Error bounds on the dipole moment μ_z of CP⁻

CP⁻ has a bond of 1.60 Å, with z pointing from C to P. Ĥ is the Coulomb Hamiltonian of 10 electrons (12 more are frozen) in 8 orbitals: 5σ² 6σ² 7σ² 2π⁴ of Hartree–Fock (RHF) in aug-cc-pVDZ, and the 3 virtual combinations closest to the STO-3G space. Its rounded integrals define a finite-basis problem, not the continuum one. Energies are in mEh, with totals counted from E(RHF) = −378.538 Eh. The Fock levels are 5σ −696 (52% on C), 6σ −337 (63% on P), 7σ −161 (68% on C), 2π −128 (62% on P), 3π 449 (62% on C) and 8σ 862 (57% on P). Percentages are uncertified weights of orbitals on atoms and, below, of vectors in excitations i → a of the RHF determinant (only the largest are listed).

ψ is the lowest of 328 ¹A₁ states (in C₂v), and A is the dipole moment μ_z, Σqz over all charges q, about the centre of nuclear charge (in D). Operators are projected on these states. Atomic orbitals are the valence STO-3G functions, projected on the active orbitals and Löwdin-orthogonalized. Enclose ⟨A⟩ in ψ from the means E, a and standard deviations σ, Δ of Ĥ, A in trial states φ: the normalized Møller–Plesset wavefunctions through a given order. A sharp floor under the second level may be used. Bounds are rounded outwards. Widths are taken from the printed bounds; other table entries, intermediate steps and diagnostics use unrounded values.

As an exception, ratios quoted in the text come from the printed numbers. Bounds on sin θ are rounded up, and the worst-case cos θ down.

The one-electron matrix of A has the rounded eigenvalues −5.42, −1.84 (×2), −0.15, 3.72, 5.18 (×2), 8.03, and the frozen electrons add −10.98. Filling the unrounded ones from either end with 5 pairs gives A₋ = −22.1 ≤ A ≤ A₊ = 33. Shell by shell, RHF gives −10.978 (frozen electrons) + 2×1.970 (5σ) − 2×0.345 (6σ) + 2×3.503 (7σ) + 4×0.862 (2π) ≈ 2.7. The determinant's Δ² = 4×3.42² (2π → 3π) + 2×2.81² (7σ → 8σ) + 2×0.976² (6σ → 8σ) + 2×0.713² (5σ → 8σ) ≈ 8.09², and its σ² = 363² is 36% 2π² → 3π², 23% 7σ 2π → 3π 8σ and 16% 5σ 2π → 3π 8σ. The second ¹A₁ level (94% 2π → 3π), rounded down, is β = 184. A verified Cholesky factorization of Ĥ − β plus a rank-one term proves that only ψ lies below it (this step needs the whole matrix, and is not timed below).

Write ψ = φ cos θ + χ sin θ, with χ ⊥ φ. Any admixture of levels above β adds to the spread of φ's energy, so (Temple, Eckart) tan θ ≤ σ/(β − E), which for order 1 is 153.5/(184 + 82.4): at worst, sin θ = 0.500 and cos θ = 0.8660. If B ⪰ 0 has mean b in φ, Cauchy–Schwarz gives ⟨B⟩ ≥ ⟨ψ|B|φ⟩²/b ≥ (b cos θ − Δ sin θ)²/b for a positive bracket (Weinhold). Here a = 2.84 and Δ = 6.277. For B = A + 22.1 the bracket is 24.94×0.8660 − 6.277×0.500 = 18.46, so ⟨A⟩ ≥ −22.1 + 18.46²/24.94 ≈ −8.5. For B = 33 − A the bracket is 30.16×0.8660 − 6.277×0.500 = 22.98, so ⟨A⟩ ≤ 33 − 22.98²/30.16 ≈ 15.5.

The same steps for each trial state, with the milliseconds taken to find it, give:
φ | dimension | ms | E | σ | a | Δ | sin θ ≤ | lower | upper
RHF | 1 | <0.1 | 0.0 | 363 | 2.72 | 8.09 | 0.892 | −21.5 | 31.7
order 1 | 44 | <0.1 | −82.4 | 153 | 2.84 | 6.28 | 0.500 | −8.5 | 15.5
order 2 | 251 | 0.1 | −91.6 | 66.9 | 3.21 | 6.20 | 0.236 | −1.0 | 7.7
order 3 | 328 | 0.2 | −93.3 | 32.2 | 3.00 | 6.09 | 0.116 | 1.2 | 4.8
order 4 | 328 | 0.2 | −93.7 | 15.6 | 3.10 | 6.11 | 0.0562 | 2.3 | 3.9
order 6 | 328 | 0.3 | −93.8 | 3.26 | 3.08 | 6.09 | 0.0118 | 2.93 | 3.23
order 8 | 328 | 0.3 | −93.8 | 0.564 | 3.080 | 6.09 | 0.00204 | 3.055 | 3.105

The RHF value, 2.7246, is first excluded by order 6, and order 8 proves that correlation in this space raises ⟨A⟩ by 0.330 to 0.381 D. ⟨A⟩ is positive, as order 3 is the first to prove. The width at order 8 is 14% of 0.356, the distance from RHF's 2.725 to the uncertified true 3.081.

Diagonalization (uncertified) gives E₀ = −93.82 and ⟨A⟩ = 3.0811, and locates the slack. For some of the trial states, the table compares the bound on sin θ that an exact E₀ would allow with the true value, and then shows what the error χ is made of and how much it changes ⟨A⟩:
φ | E − E₀ | Eckart's √((E − E₀)/(β − E₀)) | true sin θ | χ | unsigned cosine of χ and (A − a)φ | linear term, sin 2θ ⟨χ, Aφ⟩ | ⟨A⟩ − a
order 1 | 11 | 0.21 | 0.097 | 37% doubles | 0.20 | 0.24 | 0.25
order 2 | 2.2 | 0.090 | 0.043 | 55% doubles | 0.26 | −0.14 | −0.13
order 3 | 0.51 | 0.043 | 0.022 | 49% doubles | 0.30 | 0.080 | 0.081
order 4 | 0.12 | 0.021 | 0.010 | 61% doubles | 0.16 | −0.020 | −0.020
order 6 | 0.0059 | 0.0047 | 0.0026 | 66% doubles | 0.036 | −0.0011 | −0.0011

At order 2, the bound on sin θ is 5.5 times the truth: it allows for an error only 278 above E₀, while the root-mean-square excitation is 1560. For order 2, (A − a)φ is 87% singles and χ mainly doubles, and taking the two as parallel overstates the linear term 3.8-fold.

With order 8's sin θ ≤ 0.00204, other observables are bounded too:
observable | range | RHF | a | Δ | lower | upper
C–P π bond order, ½(u†v + v†u) summed over spin, for their atomic p_x orbitals u and v | [−1, 1] | 0.9706 | 0.9201 | 0.314 | 0.9188 | 0.9214
spatial extent, Σr² over the 10 active electrons, about the centre of nuclear charge (in a₀²) | [55.3, 90.6] | 81.58 | 81.266 | 3.46 | 81.252 | 81.281

Varying C–P, with new orbitals, order 8 gives:
C–P | β − E | σ | sin θ ≤ | range | a | Δ | lower | upper
1.40 Å | 351 | 0.282 | 0.000806 | [−21.3, 29.6] | 3.503 | 5.68 | 3.493 | 3.513
1.60 Å | 278 | 0.564 | 0.00204 | [−22.1, 33] | 3.080 | 6.09 | 3.055 | 3.105
1.90 Å | 194 | 59.4 | 0.293 | [−24, 38] | 2.7 | 6.70 | −3.3 | 9.4
2.20 Å | −840 | 1450 | no bound | – | – | – | – | –
2.60 Å | −2790 | 1420 | no bound | – | – | – | – | –